Onsager's bound for 12 ions in an anisotropic harmonic trap

12 classical point ions move in three dimensions: 8 of kind A (charge q = 1) and 4 of kind B (charge q = 2). A pair at distance r has the energy qq′/r, and the trap gives each particle q(x² + 2y² + 9z²)/2. Enclose the lowest energy E₀.

Bounds are rounded outwards (lower ones down, upper ones up), and the balanced spring constants down. Gaps come from the printed bounds.

Onsager's idea is to smear each charge over a ball of radius a. By Newton's theorem that can only lower the repulsions, and it adds the self-energy 3q²/(5a). The result is a charged fluid, whose energy is convex in its density, so it can't lie below the fluid's equilibrium.

The fluid. A uniform ellipsoid with charge Q = 16 cancels the trap if its semi-axes have the product 3Q/12 = 4 and its depolarizing factors are 1/12, 1/6 and 3/4. The semi-axes X, Y, Z = 3.5187, 2.1455, 0.5299 balance spring constants of 0.9999, 1.9998, 8.9990, just below the true ones, which keeps the bound valid. Its energy is 0.9Q² R_F(X², Y², Z²) = 230.4 × 0.502350 ≈ 115.741, with Carlson's elliptic integral.

Smearing also raises a particle's trap energy by (6/5)qa². The two costs are least at a³ = (1/4)q, when the ball has the fluid's density, and then total 0.9q²/a. The table uses the unrounded a.
kind | a | cost each | cost in all
A | 0.63 | 1.42866 | 11.429
B | 0.7937 | 4.53572 | 18.143
Subtracting 29.572 gives E₀ ≥ 86.16.

The best of 300 numerical descents gives 86.16 ≤ E₀ ≤ 87.50. Smearing adds 1.643 to each of its second moments Σqx², which the table compares with the fluid's.
axis | fluid's edge | farthest particle | fluid's moment | crystal's | smeared crystal's
x | 3.52 | 2.40 | 39.62 | 34.79 | 36.43
y | 2.15 | 1.24 | 14.73 | 11.77 | 13.41
z | 0.53 | 0.00 | 0.8985 | 0 | 1.643

Overlapping balls account for 0.3% of the gap (uncertified, from unrounded values): 6 AA pairs within 1.26, the closest at 1.10 (0.1%); 8 AB pairs within 1.42, the closest at 1.29 (0.1%) and 4 BB pairs within 1.59, the closest at 1.46 (0.1%). The rest is the smeared crystal's energy above the fluid's. Relative to the correlation energy, 28.24, by which the crystal undercuts the 115.741 of the fluid, the gap is 4.7%. Other shapes, each at its best size, do no better:
smearing | lower bound | gap
hollow spheres | 84.69 | 10%
Gaussian clouds | 85.16 | 8.3%
balls of one radius, 0.721 | 85.78 | 6.1%

By the virial theorem the trap holds a third of E₀, so in any ground state its energy is between 28.72 and 29.17.